The mixture A₅B₂ in a three-dimensional trap, with Coulomb forces

Five bosons A of mass 1 and two bosons B of mass 3 move in ℝ³, each with p²/2m + ½mx² (ħ = ω = 1). A pair at distance r has V = 1/r for AA, V = 0.5/r for AB and V = 0.25/r for BB. E is the ground-state energy.

Bounds, including those on the pairs' levels, are rounded outwards (lower ones down, upper ones up). The gap and its percentage come from the printed numbers.

The total mass is 5 + 6 = 11. Post's identity makes H − 3/2 a sum of pair terms ½wp² + ½kr² + V, with k = mm′/11 and w = (m + m′)²/(11mm′). Bazley's projection certifies their levels.
pair | number | k | w | √(wk) | first order | level ≥
AA | 10 | 1/11 | 4/11 | 0.1818 | 0.2727 + 0.7979 | 0.8399
AB | 10 | 3/11 | 16/33 | 0.36364 | 0.5455 + 0.4886 | 0.9700
BB | 1 | 9/11 | 4/11 | 0.54545 | 0.8182 + 0.3455 | 1.1397
So E ≥ 1.5 + 10 × 0.8399 + 10 × 0.9700 + 1.1397 = 20.7387.

The internal kinetic energy of A₅ and B₂ can be reshared, since any normalized mix of pᵢ − P/N, pⱼ − P′/N′ and two species' relative momentum is conjugate to r, with P and P′ their total momenta. A share s from N bosons of total mass M gives like pairs w = 4s/M, and n unlike pairs √w = Σ√(s(N − 1)²/Mn) + √((M + M′)²/11MM′n). A gives 0.37 (was 5/11) to AA and 0.63 (was 6/11) to AB; B gives 0.4 (was 5/11) to AB and 0.6 (was 6/11) to BB (0.39 s to optimize).
pair | w, rounded down | √(wk) | first order | level ≥
AA | 0.37 × 4/5 ≥ 0.29600 | 0.16404 | 0.2461 + 0.8400 | 0.8230
AB | [√(0.63 × 8/25) + √(0.4 × 1/60) + √(11/300)]² ≥ 0.52147 | 0.3771 | 0.5657 + 0.4798 | 0.9852
BB | 0.6 × 2/3 ≥ 0.40000 | 0.57208 | 0.8581 + 0.3374 | 1.1735
Now E ≥ 1.5 + 10 × 0.8230 + 10 × 0.9852 + 1.1735 = 20.7555.

From above take exp(−½Σar²), with a = 0.021 for AA, 0.21 for AB and 0.68 for BB. A pair has ⟨r²⟩ = (3/2)R and ⟨1/r⟩ = 2/√(πR), where R is its resistance in a network of conductances a. Modes within A have stiffness 5 × 0.021 + 2 × 0.21 = 0.525 and within B have stiffness 5 × 0.21 + 2 × 0.68 = 2.41. Energies are rounded up.
pair | R | (3/4)a(1/m + 1/m′) | (3/4)kR | ⟨V⟩ | all such pairs
AA | 2/0.525 ≈ 3.8095 | 0.0315 | 0.2598 | 0.5782 | 8.6950
AB | (4/5)/0.525 + (1/2)/2.41 + 1/2.100 ≈ 2.2075 | 0.2100 | 0.4516 | 0.3798 | 10.4140
BB | 2/2.41 ≈ 0.8299 | 0.3400 | 0.5093 | 0.3097 | 1.1590
With the centre of mass, E ≤ 21.7680.

So 20.7555 ≤ E ≤ 21.7680. The gap 1.0125 is 10% of the trial state's Σ|⟨V⟩| = 9.89, and resharing gained little. Gaussians of the unrounded widths overshoot the reshared levels by totals of 0.7328 for AA, 0.2337 for AB and 0.0070 for BB, leaving 0.0390 for the trial state's extra kinetic energy and rounding.

Scaling every V gives:
V for AB | A's share to AB | Post | reshared | upper
0.1/r | 0.62 | 12.962 | 12.976 | 13.042
2/r | 0.57 | 40.739 | 40.742 | 45.807